A ladder of bounds on the lowest ¹A′ and ³A′ levels of LiH₂³⁺ (isosceles triangle with apex angle 150°, R = 1.25 bohr)

Two electrons move in the continuum around fixed nuclei: Li and H(2) are each a distance R from H(1), at an angle of 150°, where R = 1.25. In atomic units Ĥ = h₁ + h₂ + 1/r₁₂, with h = −∇²/2 − 3/r_Li − 1/r_H(1) − 1/r_H(2). Energies omit the nuclear repulsion, 1/1.25 + 3/1.25 + 3/2.415 ≈ 4.442. The point group is Cs, with Li at (0.73, 0, 0), H(1) at (−0.50, −0.21, 0) and H(2) at (−1.68, 0.21, 0). In each of the sectors ¹A′ (totally symmetric) and ³A′, the levels are E₀ ≤ E₁ ≤ …, with each multiplet counted once. Enclose E₀.

Bounds are rounded outwards (lower ones and ρ down, upper ones up). Percentage gaps come from the printed numbers.

The simplest bound unites the centres. With the hydrogen-like g_A = −∇²/2 − 5/r_A, h = (3/5)g_Li + (1/5)g_H(1) + (1/5)g_H(2), so dropping the repulsion and filling each g's shells gives at least −25 for singlets (1s²) and −15.625 for triplets (1s 2s). The states of h below −0.63 are counted by the eigenvalues above 1 of its Birman–Schwinger kernel. Expanding that in 1950 Sturmians, with a bound on the rest, shows that eigenvalue number 30 is at most 0.969, so there are only 29: 19×a′ + 10×a″. Gaussian orbitals |i⟩ approximate those, and 6×a′ + 2×a″ more allow for correlation. Bounds on their residuals prove h ≥ Σ eᵢ|i⟩⟨i| − 0.63(1 − P), where P projects on all 37. These are the main ones used below, with their radius about the centre of charge, their mean inverse distance from each kind of centre (which shows where they sit) and their e:

orbital | √⟨r²⟩ | ⟨1/r_Li⟩ | ⟨1/r_H(1)⟩ | ⟨1/r_H(2)⟩ | e
1a′ | 0.893 | 2.97 | 0.84 | 0.42 | −5.740
2a′ | 1.24 | 0.84 | 1.44 | 0.88 | −3.032
3a′ | 1.60 | 0.81 | 0.72 | 0.50 | −2.170
4a′ | 2.1 | 0.74 | 0.61 | 0.57 | −1.909
5a′ | 2.1 | 0.72 | 0.61 | 0.83 | −1.802
6a′ | 2.3 | 0.52 | 0.57 | 0.52 | −1.387

¹A′ has 25·26/2 (a′⊗a′) + 12·13/2 (a″⊗a″) = 403 configurations. ³A′ has 25·24/2 (a′⊗a′) + 12·11/2 (a″⊗a″) = 366 configurations. Without repulsion a configuration has its bare energy, the sum of its e. A state with an electron outside P is only known to lie above −5.740 − 0.63 = −6.370, a ceiling on every bound from these orbitals. Bazley's projection restores part of the repulsion: by Cauchy–Schwarz, 1/r₁₂ is at least the operator that is (Q r₁₂ Q)⁻¹ on a set Q of configurations and 0 elsewhere, so that replacement lowers every level.

Alone in Q, a configuration is lifted by 1/⟨r₁₂⟩, which is less than its true ⟨1/r₁₂⟩, while the others stay at their bare energies. The lowest few are:

sector | configuration | bare | ⟨r₁₂⟩ | bare + 1/⟨r₁₂⟩ | ⟨1/r₁₂⟩
¹A′ | (1a′)² | −5.740 − 5.740 = −11.480 | 0.7371 | −10.12 | 1.86
¹A′ | 1a′ 2a′ | −5.740 − 3.032 = −8.772 | 1.579 | −8.14 | 0.857
¹A′ | 1a′ 3a′ | −5.740 − 2.170 = −7.910 | 1.557 | −7.27 | 0.845
¹A′ | 1a′ 4a′ | −5.740 − 1.909 = −7.649 | 1.879 | −7.12 | 0.759
¹A′ | 1a′ 5a′ | −5.740 − 1.802 = −7.542 | 2.168 | −7.08 | 0.671
³A′ | 1a′ 2a′ | −5.740 − 3.032 = −8.772 | 1.685 | −8.18 | 0.691
³A′ | 1a′ 3a′ | −5.740 − 2.170 = −7.910 | 1.659 | −7.31 | 0.723
³A′ | 1a′ 4a′ | −5.740 − 1.909 = −7.649 | 1.947 | −7.14 | 0.643
³A′ | 1a′ 5a′ | −5.740 − 1.802 = −7.542 | 2.195 | −7.09 | 0.554
³A′ | 1a′ 6a′ | −5.740 − 1.387 = −7.127 | 2.428 | −6.72 | 0.500

With Q made of all configurations of the lowest orbitals (130 s in all), each sector's first two levels are bounded as follows:

orbitals | size of Q in ¹A′ | E₀ ≥ | E₁ ≥ | size of Q in ³A′ | E₀ ≥ | E₁ ≥
1 | 1 | −10.124 | −8.772 | 0 | −8.772 | −7.910
2 | 3 | −10.102 | −8.112 | 1 | −8.179 | −7.910
3 | 6 | −10.100 | −8.110 | 3 | −8.178 | −7.649
4 | 7 | −10.097 | −8.110 | 3 | −8.178 | −7.649
6 | 16 | −10.063 | −8.080 | 10 | −8.155 | −7.303
9 | 31 | −10.059 | −8.075 | 22 | −8.151 | −7.298
13 | 55 | −10.058 | −8.074 | 42 | −8.151 | −7.287
29 | 245 | −10.046 | −8.068 | 216 | −8.147 | −7.281
33 | 319 | −9.995 | −8.051 | 286 | −8.135 | −7.276
37 | 403 | −9.915 | −8.028 | 366 | −8.126 | −7.258

For a normalized ψ of K symmetrized correlated Gaussians, λ = ⟨Ĥ⟩ is an upper bound and r = (Ĥ − λ)ψ is the residual. If λ < ρ ≤ E₁, then (Ĥ − E₀)(Ĥ − ρ) ≥ 0, which gives Temple's E₀ ≥ λ − ‖r‖²/(ρ − λ). Even with half its kinetic energy, h is certified to stay above −11. So with T the electrons' kinetic energy and any s > 0, Ĥ + c ≥ (T + s)/2 for c = 22 + s/2. Dividing the product by Ĥ + c discounts the residual's short wavelengths, and gives the weighted bound E₀ ≥ λ − μ(ρ + c)/(ρ − λ) for a certified μ ≥ 2⟨r|(T + s)⁻¹|r⟩. Both norms are rounded up far enough to cover the rounding of λ.

¹A′ has ρ = −8.028, s = 5 and c = 24.5:

K | λ | ‖r‖² | μ | Temple's bound | weighted bound | seconds
4 | −9.707 | 23.0 | 0.127 | −23.5 | −10.953 | 0.08
8 | −9.759 | 13.2 | 0.0332 | −17.39 | −10.075 | 0.2
16 | −9.7730 | 7.71 | 0.00685 | −14.20 | −9.8377 | 0.6
32 | −9.77553 | 3.48 | 0.000949 | −11.77 | −9.78448 | 1.2
64 | −9.775886 | 1.17 | 8.55×10⁻⁵ | −10.446 | −9.776692 | 3.2
128 | −9.7759169 | 0.454 | 7.67×10⁻⁶ | −10.036 | −9.7759892 | 8.6
256 | −9.7759193 | 0.302 | 1.29×10⁻⁶ | −9.949 | −9.7759315 | 31

In the last row ρ − λ = 1.7479193, so the weighted bound subtracts 1.29×10⁻⁶·16.472/1.7479193 ≤ 0.0000122.

³A′ has ρ = −7.258, s = 5 and c = 24.5:

K | λ | ‖r‖² | μ | Temple's bound | weighted bound | seconds
4 | −8.005 | 17.7 | 0.140 | −31.7 | −11.237 | 0.1
8 | −8.072 | 12.7 | 0.0681 | −23.7 | −9.515 | 0.2
16 | −8.102 | 6.96 | 0.0188 | −16.35 | −8.487 | 0.4
32 | −8.1109 | 2.94 | 0.00345 | −11.56 | −8.1807 | 0.8
64 | −8.11241 | 1.47 | 0.000406 | −9.84 | −8.12061 | 2.8
128 | −8.112560 | 0.647 | 4.84×10⁻⁵ | −8.870 | −8.113537 | 7.9
256 | −8.112577 | 0.304 | 6.59×10⁻⁶ | −8.469 | −8.112710 | 29

In the last row ρ − λ = 0.854577, so the weighted bound subtracts 6.59×10⁻⁶·17.242/0.854577 ≤ 0.000133.

Here are the lower bounds together. In brackets is each one's gap to the best upper bound, relative to the ionization energy (the ion's ground energy, from a separate trial function, less this level's upper bound: −5.735 + 9.775 = 4.040 for ¹A′, −5.735 + 8.112 = 2.377 for ³A′).

method | ¹A′ | ³A′
united centres | −25 (377%) | −15.625 (316%)
bare | −11.480 (42%) | −8.772 (28%)
Bazley, one configuration | −10.124 (8.6%) | −8.179 (2.8%)
Bazley, 37 orbitals | −9.915 (3.4%) | −8.126 (0.56%)
Temple | −9.949 (4.3%) | −8.469 (15%)
weighted | −9.7759315 (0.00030%) | −8.112710 (0.0056%)
E₀ ∈ | [−9.7759315, −9.7759193] | [−8.112710, −8.112577]

³A′ − ¹A′ is in [1.6632093, 1.6633545], and the first row whose bound on ³A′ proves that order is "bare". Adding at least 4.442 for the centres puts ¹A′ above −5.334, at least 1.888 above separated ground-state Li⁺ + H⁺ + H⁺ (at most −(3 − 5/16)² ≤ −7.222, by a screened 1s² trial function). Adding at least 4.442 for the centres puts ³A′ above −3.671, at least 1.329 above separated ground-state Li²⁺ + H + H⁺ (−9/2 − 1/2 = −5). The lowest triplet is ³A′, as the same methods give ³A″ ≥ −7.220. The last trial functions have these means, which are not bounds (Σ runs over the electrons, and equivalent centres are averaged):

state | kinetic energy | r₁₂ | 1/r₁₂ | Σ1/r_Li | Σ1/r_H(1) | Σ1/r_H(2)
¹A′ | 7.161 | 0.882 | 1.535 | 5.288 | 1.739 | 0.869
³A′ | 5.915 | 1.87 | 0.616 | 3.694 | 2.153 | 1.410